Temple's bound for an excited level of an electron and 7 charges in a centred squashed octahedron

Centre 1 (charge 2) is at (0,0,0); centres 2–5 (charge −0.25) are at height z = 0, 2 from the z axis, at azimuths 0°, 90°, 180° and 270°; centre 6 (charge −0.25) is at (0,0,1.6); centre 7 (charge −0.25) is at (0,0,−1.6). They are held fixed. An electron in ℝ³, at distances r₁, …, r₇ from them, has H = −½Δ − 2/r₁ + 0.25/r₂ + … + 0.25/r₇ in atomic units. We enclose the lowest level E that transforms like xy under D₄h, about the centroid, from a trial function's mean ⟨H⟩ and variance σ².

Bounds are rounded outwards (lower ones down, upper ones up), and gaps come from the printed numbers. Each basis's ⟨H⟩ and Eckart's numerator are rounded up, and ρ and Eckart's denominator down.

The point group D₄h makes the sites within {2–5} and {6,7} equivalent. The distances, which the sums use unrounded, are
site | to 1 | to 2 | to 3 | to 4 | to 5 | to 6 | to 7 | others' charge/distance, summed
1 | 0 | 2 | 2 | 2 | 2 | 1.6 | 1.6 | −0.813
2 | 2 | 0 | 2.83 | 4 | 2.83 | 2.56 | 2.56 | 0.566
6 | 1.6 | 2.56 | 2.56 | 2.56 | 2.56 | 0 | 3.2 | 0.781

All trial functions below have E's symmetry. If ρ is at most the next level of that symmetry, then ⟨(H−E)(H−ρ)⟩ ≥ 0, so E ≥ ⟨H⟩ − σ²/(ρ − ⟨H⟩) once ⟨H⟩ < ρ. Birman–Schwinger with N Sturmian shells on each of the 7 sites and a bounded tail certifies these floors under the first three such levels:
N | lowest | second | third | time
2 | −0.223 | −0.223 | −0.223 | 2 ms
4 | −0.0802 | −0.0801 | −0.0801 | 30 ms
6 | −0.0410 | −0.0409 | −0.0409 | 50 ms
8 | −0.0248 | −0.0247 | −0.0247 | 0.1 s
12 | −0.0139 | −0.0119 | −0.0119 | 1.0 s
16 | −0.01385 | −0.007797 | −0.006940 | 5.2 s
So take ρ = −0.0078.

Now give each site Gaussians with exponents 0.001×2.5ʲ, j = 0–16 for p, 0–7 for d and 2–5 for f, and keep their combinations of that symmetry; the interval integrals take 7.0 s. Temple uses the Ritz vector, and Lehmann's bound is Temple's maximized over the basis, which grows in j or in angular momentum, whichever gives the smaller σ². The split is the percentage of σ² within 0.4 of a site, from 0.4 to 4, and beyond 4 (uncertified).
basis | size | ⟨H⟩ | σ² ≤ | split | Temple | Lehmann | its gap/(−E)
p, j≤4 | 5 | −0.013837 | 1.76×10⁻⁶ | 1/85/14 | −0.01413 | −0.01403 | 1.4%
p, j≤6 | 7 | −0.013839 | 1.10×10⁻⁶ | 3/84/13 | −0.01403 | −0.01399 | 1.1%
pd, j≤6 | 28 | −0.0138414 | 6.20×10⁻⁷ | 9/85/6 | −0.013945 | −0.013938 | 0.70%
pd, j≤8 | 33 | −0.0138414 | 3.93×10⁻⁷ | 17/58/25 | −0.013907 | −0.013905 | 0.46%
pd, j≤11 | 36 | −0.0138414 | 3.86×10⁻⁷ | 8/64/28 | −0.013906 | −0.013903 | 0.45%
pd, j≤16 | 41 | −0.0138414 | 3.86×10⁻⁷ | 8/64/28 | −0.013906 | −0.013903 | 0.45%
pdf, j≤16 | 53 | −0.0138415 | 3.86×10⁻⁷ | 7/65/28 | −0.013906 | −0.013903 | 0.44%
In the last row Temple's bound is 3.86×10⁻⁷/0.00604 ≈ 6.4×10⁻⁵ under ⟨H⟩, and doesn't beat the Sturmian floor −0.01385.

In the row p, j≤4, Lehmann's vector cuts Temple's error, measured from −0.0138415, 1.5-fold although only 80% of it is the wanted state; 20% is the last row's second Ritz state, at −0.00779.

Leaving out some of the 53 functions moves the two unrounded bounds as follows:
left out | ⟨H⟩ rises by | Lehmann falls by
j>8 | <10⁻⁸ | 1.2×10⁻⁶
exponents up to 0.0025 | 0.00059 | 0.00061
d | 7.9×10⁻⁷ | 6.3×10⁻⁵
f | 2.7×10⁻⁸ | 2.3×10⁻⁷
those on {1} | 3.1×10⁻⁸ | 1.7×10⁻⁵
those on {2–5} | 1.3×10⁻⁶ | 2.8×10⁻⁵
those on {6,7} | 1.9×10⁻⁷ | 2.3×10⁻⁶

The second level's floor from N = 8, −0.0247, is under E itself and can't serve as ρ. With ρ = −0.0119 from N = 12, Temple's last gap would be 0.00020 in place of 6.4×10⁻⁵. Lehmann's method with two levels under ρ = −0.00694 gives E ≥ −0.013899. Its floor for the second level of this symmetry is no better than the Sturmian one, which, with the second Ritz value, puts that level in [−0.007797, −0.007786], which is [0.006044, 0.006064] above E. By Eckart's inequality, at most (⟨H⟩ − E)/(ρ − E) ≤ 8.5×10⁻⁶/0.00605 ≤ 0.0015 of the last Ritz vector's squared norm lies outside the true state. Altogether −0.01385 ≤ E ≤ −0.0138415.